Bounds on the spin states of two spin-1 ions joined by a ligand at 95°

The cluster has six orbitals and eight electrons, with model parameters in eV:
- ions A and B: orbitals d₁ and d₂ at ε = −1.8; U = 4, J = 0.6
- ligand L: orbitals x and y at ε = −8; U = 4, J = 0.8
Each atom has Σ εᵢnᵢ + U Σ nᵢ↑nᵢ↓, plus Kanamori's (U − 5J/2)nᵢnⱼ − 2J Sᵢ·Sⱼ + J(c†ᵢ↑c†ᵢ↓cⱼ↓cⱼ↑ + h.c.) for each pair of its orbitals. The hopping −t Σσ (c†ᵢσ cⱼσ + h.c.) has t = 1.11 for A(d₁)–L(x); t = −1.11 for B(d₁)–L(x); t = 1.01 for A(d₁)–L(y) and B(d₁)–L(y).

E(S) is this finite model's lowest energy with total spin S, measured from −18.8 eV, the rounded minimum without hopping. Which spin is lowest, and how much of the Hilbert space does a proof need?

Bounds are rounded outwards (lower ones down, upper ones up, after a tiny safety margin that can shift even round values). Differences and percentages come from the printed numbers, and those marked ≤ are rounded up.

Write n(s) for an atom with n electrons and spin s. The atomic multiplets used below are
- A and B: 1(1/2) at −1.8; 2(1) at −1.4; 2(0) at −0.2; 3(1/2) at 3.6
- L: 2(1) at −14.4; 2(0) at −12.8 and −11.2; 3(1/2) at −16; 4(0) at −16

Sort the states of spin S into classes by the multiplet on each atom, merging classes that differ by a symmetry of the bond pattern. If a state's parts have lengths xₖ, then ⟨H⟩ ≥ Σ fₖxₖ² − 2Σ τₖₗxₖxₗ, where fₖ is class k's atomic energy and τₖₗ, for l < k, is the norm of the hopping between two classes. So this comparison matrix's lowest eigenvalue bounds E(S) from below. H also conserves the parity of the electron count in each of {A(d₁), L(x), L(y), B(d₁)}, A(d₂) and B(d₂), so each parity sector can have its own matrix, and E(S) is at least the least of their bounds. Numerically a lowest state lies in (even, odd, odd) for S = 0, 1 and 2. There the matrix has eight classes for S = 0, eight classes for S = 1 and three classes for S = 2.

class | A L B | f | τ to earlier rows, S = 0 | τ to earlier rows, S = 1 | τ to earlier rows, S = 2 | x² at the bound, S = 2 | true weight
1 | 2(1) 4(0) 2(1) | 0 | – | – | – | 0.865 | 0.866
2 | 2(1) 4(0) 2(0) | 1.2 | no such state | – | no such state | – | –
3 | 2(0) 4(0) 2(0) | 2.4 | – | no such state | no such state | – | –
4 | 3(1/2) 4(0) 1(1/2) | 4.6 | – | – | no such state | – | –
5 | 3(1/2) 3(1/2) 2(1) | 5 | 2.12 to 1, 1.84 to 4 | 2.12 to 1, 1.50 to 2, 1.84 to 4 | 2.12 to 1 | 0.131 | 0.130
6 | 3(1/2) 3(1/2) 2(0) | 6.2 | 2.12 to 3, 1.06 to 4 | 1.50 to 2, 1.06 to 4 | no such state | – | –
7 | 3(1/2) 2(1) 3(1/2) | 11.6 | 1.06 to 5, 1.84 to 6 | 1.84 to 5, 1.50 to 6 | 2.12 to 5 | 0.004 | 0.004
8 | 3(1/2) 2(0) 3(1/2) | 13.2 | 1.84 to 5, 1.06 to 6 | 1.84 to 5, 1.06 to 6 | no such state | – | –
9 | 3(1/2) 2(0) 3(1/2) | 14.8 | 1.84 to 5, 1.06 to 6 | 1.84 to 5, 1.06 to 6 | no such state | – | –

With their entries unrounded, the matrices' lowest eigenvalues are at least −0.95929, −1.26082 and −0.82467. Next, keep all states below a cut in f. Alone they give an upper bound. Keeping their coupling to the rest, whose own block is replaced by floors from its comparison matrix, gives a lower bound. For S = 2 the cuts keep 1, 1, 9, 9 and 15 of 15 states. The last row is a verified diagonalization, and the others took 0.3 s in all.

method | E(0) | E(1) | E(2)
classes by charge alone | ≥ −1.7887 | ≥ −1.4152 | ≥ −0.8452
classes by multiplet | ≥ −1.0335 | ≥ −1.6035 | ≥ −0.8452
classes by multiplet and parity | ≥ −0.9593 | ≥ −1.2609 | ≥ −0.8247
cut at 1 eV | [−0.960, 0.001] | [−1.261, 0.001] | [−0.825, 0.001]
cut at 3 eV | [−0.960, 0.001] | [−1.261, 0.001] | [−0.825, 0.001]
cut at 6 eV | [−0.8275, −0.7801] | [−0.8319, −0.7798] | [−0.8243, −0.7793]
cut at 10 eV | [−0.8218, −0.7801] | [−0.8226, −0.7799] | [−0.8243, −0.7793]
cut at 16 eV | [−0.8218, −0.8217] | [−0.8226, −0.8225] | [−0.8243, −0.8242]
all states | [−0.82171, −0.82170] | [−0.82256, −0.82255] | [−0.82427, −0.82426]

For S = 2 the multiplet bound in the sector shown misses the last row's upper end by 0.00041 eV, or 0.050% of |E(2)|, which measures the gain from hopping. Making the true state's couplings between classes all negative changes nothing, so the slack comes from its parts not attaining the norms and floors. Finer classes needn't help: for S = 1, splitting the charge classes by multiplet lowers the bound. The ground state is a quintet, and the triplet is 1.70 to 1.72 meV higher. Given its upper bound, the rows down to the cut at 10 eV already exclude the other spins shown. Comparing the bounds by multiplet and parity with each other would wrongly favour S = 1. Successive intervals from S = 0 are in the ratio 1 : 2.01, where a Heisenberg coupling gives 1 : 2 and pure double exchange gives equal ones.

With every hopping scaled, the bound by multiplet and parity and a numerical eigenvector give these brackets.

factor | E(0) | E(1) | E(2) | width/|E(2)|
0.25 | [−0.05660, −0.05593] | [−0.0581, −0.0559] | [−0.05595, −0.05594] | ≤0.02%
0.5 | [−0.230, −0.219] | [−0.254, −0.219] | [−0.21975, −0.21971] | 0.018%
1.5 | [−2.231, −1.696] | [−3.020, −1.698] | [−1.7053, −1.7038] | 0.088%
2 | [−3.935, −2.853] | [−5.146, −2.848] | [−2.7667, −2.7639] | 0.10%